Four charged spinless bosons on a sphere

Four charged spinless bosons move on a continuous sphere of radius R = 0.5 bohr. In units of R and ħ²/mR², and with angular momenta l, H = Σ½lᵢ² + ΣV over six pairs, with V = 0.5/r along the chord r. E is the lowest level of symmetry Dᵉ.

Bounds are rounded outwards (lower ones down, upper ones up). Gaps come from the printed numbers.

Shells l = 0, 1, 2, 3, … have energies 0, 1, 3, 6, … This symmetry first occurs in the configuration s²p², and has 1, 1, 1, 2, 1, 1, 4, … multiplets at kinetic energies 2, 3, 4, 5, 6, 7, 8, … So r ≤ 2 gives E ≥ 2 + 6 × 0.25 = 3.5.

In Legendre polynomials 1/r = ΣPₖ and r = 4/3 − (4/5)P₁ − (4/21)P₂ − … By exchange symmetry and angular momentum J, that state and the first of some other symmetries have these numbers of pairs.
pair | J | ⟨1/r⟩ = ⟨P₀⟩ + ⟨P₁⟩ + … | ⟨r⟩ | Dᵉ | P° | F° | Sᵉ
s², symmetric | 0 | 1 | 4/3 | 1 | 3 | 0 | 6
sp, symmetric | 1 | 1 + 1/3 = 4/3 | 16/15 | 4 | 3 | 3 | 0
p², symmetric | 2 | 1 + 0 + 1/25 = 26/25 | 232/175 | 1 | 0 | 3 | 0
For Dᵉ, first order is 2 + 0.5 × (1.0000 + 5.3333 + 1.0400), so E ≤ 5.687. Bazley's V ≥ Π(ΠV⁻¹Π)⁻¹Π, with Π projecting on this configuration, puts 1/⟨r⟩ for ⟨1/r⟩, giving 2 + 0.5 × (0.7500 + 3.7500 + 0.7543) ≈ 4.627, but the untouched levels start at 3, so only that much is proved.

Projecting V + c on all products under a kinetic cut leaves the others above cut − 6c. For example 1/(V + 4.6) ≈ 0.198 − 0.0157P₁ − 0.0131P₂ − 0.0112P₃ − … Against Rayleigh–Ritz there, relative to the Coulomb shift 3.24:
cut | multiplets | c | lower | upper | gap | time
5 | 3 | 0 | 4.623 | 5.380 | 23% | 7 ms
8 | 7 | 0.4 | 4.966 | 5.292 | 10% | 20 ms
13 | 21 | 1.2 | 5.079 | 5.253 | 5.4% | 70 ms
18 | 45 | 2.1 | 5.125 | 5.241 | 3.6% | 0.13 s
24 | 93 | 3.1 | 5.139 | 5.240 | 3.1% | 0.36 s
33 | 189 | 4.6 | 5.160 | 5.235 | 2.3% | 2.7 s
At the last cut c = 0 would give 5.092. Altogether 5.160 ≤ E ≤ 5.235. In the trial state's main configurations, the projected (and trial) state has weight 0.818 (0.799) in s²p², 0.135 (0.146) in s³d, 0.022 (0.026) in sp²d, 0.021 (0.022) in p⁴ and 0.002 (0.003) in spdf, and its pairs average P₁ ≈ 0.014 (0.005), P₂ ≈ −0.014 (−0.016) and P₃ ≈ −0.010 (−0.012).

The same method encloses those other symmetries' lowest levels.
symmetry | first in | first order | lowest level | against E
P° | s³p | 1 + 0.5 × (3.0000 + 4.0000) ≈ 4.500 | [4.105, 4.188] | 0.972 to 1.130 below
F° | sp³ | 3 + 0.5 × (4.0000 + 3.1200) ≈ 6.560 | [6.037, 6.111] | 0.802 to 0.951 above
Sᵉ | s⁴ | 0 + 0.5 × (6.0000) ≈ 3.000 | [2.719, 2.777] | 2.383 to 2.516 below